The dipole moment μ_z of beryllium oxide from density matrices under an energy cap

Beryllium oxide, BeO, has a bond of 1.33 Å, with z pointing from Be to O. Ĥ is the Coulomb Hamiltonian of 8 electrons (4 more are frozen) in 8 orbitals: 3σ² 4σ² 1π⁴ of Hartree–Fock (RHF) in cc-pVTZ, and the 4 virtual combinations closest to the ANO-RCC-MB space. Its rounded integrals define a finite-basis problem, not the continuum one. Energies are in mEh, with totals counted from E(RHF) = −89.443 Eh. The Fock levels are 3σ −1150 (80% on O), 4σ −459 (95% on O), 1π −386 (80% on O), 5σ −38 (98% on Be), 2π 210 (80% on Be) and 6σ 514 (77% on Be). Percentages are uncertified weights of orbitals on atoms and, below, of vectors in excitations i → a of the RHF determinant (only the largest are listed).

ψ is the lowest of 492 ¹A₁ states (in C₂v), and A is the dipole moment μ_z, Σqz over all charges q, about the centre of nuclear charge (in D). Operators are projected on these states. Enclose ⟨A⟩ in ψ by semidefinite programs over the 352 elements of the one- and two-electron density matrices, given the electron number N, the spin S and an upper bound U on the energy. Bounds are rounded outwards. Widths are taken from the printed bounds; other table entries, intermediate steps and diagnostics use unrounded values.

The one-electron matrix of A has the rounded eigenvalues −3.97, −2.03 (×2), −0.88, 1.54, 4.42 (×2), 8.29, and the frozen electrons add 4.28. Filling the unrounded ones from either end with 4 pairs gives A₋ = −13.6 ≤ A ≤ A₊ = 41.7. Shell by shell, RHF gives 4.277 (frozen electrons) − 2×1.513 (3σ) − 2×2.138 (4σ) − 4×1.060 (1π) ≈ −7.27. Every state has ⟨O†O⟩ ≥ 0 for O ~ aa (D), a†a† (Q) and a†a (G), and ⟨O†O + OO†⟩ ≥ 0 for aaa (T1) and a†aa (T2). For O ~ a†a that keep its spin and spatial symmetry, the eigenstate ψ also obeys 8 Brillouin equations ⟨[Ĥ, O]⟩ = 0 (B) and, being the lowest, stability, ⟨[O†, [Ĥ, O]]⟩ ≥ 0 (St). So ⟨A⟩ lies between the extremes of A over all density matrices that pass these tests and have ⟨Ĥ⟩ ≤ U; no gap is needed. With U = −84.73, from full CI, verified dual solutions give these intervals, whose widths are in units of 1.53, the distance from RHF's −7.27 to the uncertified true −5.74:
conditions | largest block | seconds | energy ≥ | ⟨A⟩ | width
D and occupations ≤ 2 | 16 | 0.48 | −2175 | [−13.6, 25.8] | 26
DQ | 16 | 0.60 | −641 | [−9.4, 15.7] | 16
DQG | 24 | 1.6 | −90.2 | [−6.7, −3.8] | 1.9
DQG + B | 24 | 1.4 | −90.2 | [−6.3, −4.1] | 1.4
DQG + T1 + T2 | 160 | 35 | −85.27 | [−6.08, −5.28] | 0.52
DQG + T1 + T2 + B | 160 | 33 | −85.27 | [−5.95, −5.41] | 0.35

B removes 24% of the DQG width. It cannot raise the energy bound, since the relaxed set is closed under orbital rotations. T1 and T2 take the distance from that bound to U from 5.47 to 0.54, for which a square-root law predicts a width of 2.9×√(0.54/5.47) ≈ 0.91; it is 0.8. Keeping occupations between 0 and 2, DQG + B gives [−6.4, −0.7] without D, [−6.5, 0.3] without Q and [−7.0, 15.5] without G.

On states of this N and S, with the squares O†O sorted by O's spin, the DQG certificates read, with rounded multipliers, A + 6.7 ⪰ 0.0986(U − Ĥ) + squares, whose mean in ψ includes 70% from singlet G, 7.4% from triplet G and 6.9% from triplet Q; and −3.8 − A ⪰ 0.169(U − Ĥ) + squares, whose mean in ψ includes 70% from singlet G, 9.5% from triplet G and 7.2% from singlet Q. DQG's extreme one-electron density matrices (uncertified) differ most in:
element | of A | at the minimum | in ψ | at the maximum
4σ–5σ | 1.25 | 0.042 | 0.188 | 0.346
5σ | 7.67 | 0.022 | 0.055 | 0.256
4σ | −2.14 | 1.975 | 1.939 | 1.816
1π (one orbital) | −1.06 | 1.943 | 1.938 | 1.889
The minimum has |⟨[Ĥ, O]⟩| = 88 for the rotation of 1π into 2π, and a violated doublet T2 condition, led by a†(2π) a(1π) a(6σ). The maximum has |⟨[Ĥ, O]⟩| = 64 for the rotation of 4σ into 5σ, and a violated doublet T2 condition, led by a†(2π) a(2π) a(1π).

Looser caps give these intervals, beside the extremes over genuine states under the same cap:
cap U | all ¹A₁ states (uncertified) | DQG | DQG + B | DQG + B + St
none | – | [−13.6, 41.7] | [−8.7, 41.0] | [−7.4, 21.6]
0 (RHF) | [−9.4, 1.0] | [−9.4, 1.9] | [−7.4, 1.0] | [−7.3, 1.0]
−75.8 (CISD) | [−7.1, −3.9] | [−7.3, −2.6] | [−6.6, −2.9] | [−6.6, −2.9]
−84.73 (full CI) | [−5.79, −5.69] | [−6.7, −3.8] | [−6.3, −4.1] | [−6.3, −4.1]

Under the RHF cap, DQG + B gives a narrower interval than perfect knowledge of which density matrices belong to states would. With no cap, B and St leave 52% of DQG's interval, and B alone 90%. The RHF value, −7.266, is first excluded by DQG, and DQG + T1 + T2 + B proves that correlation in this space raises ⟨A⟩ by 1.31 to 1.86 D. ⟨A⟩ is negative, as DQG is the first to prove, so that the O end is the negative one.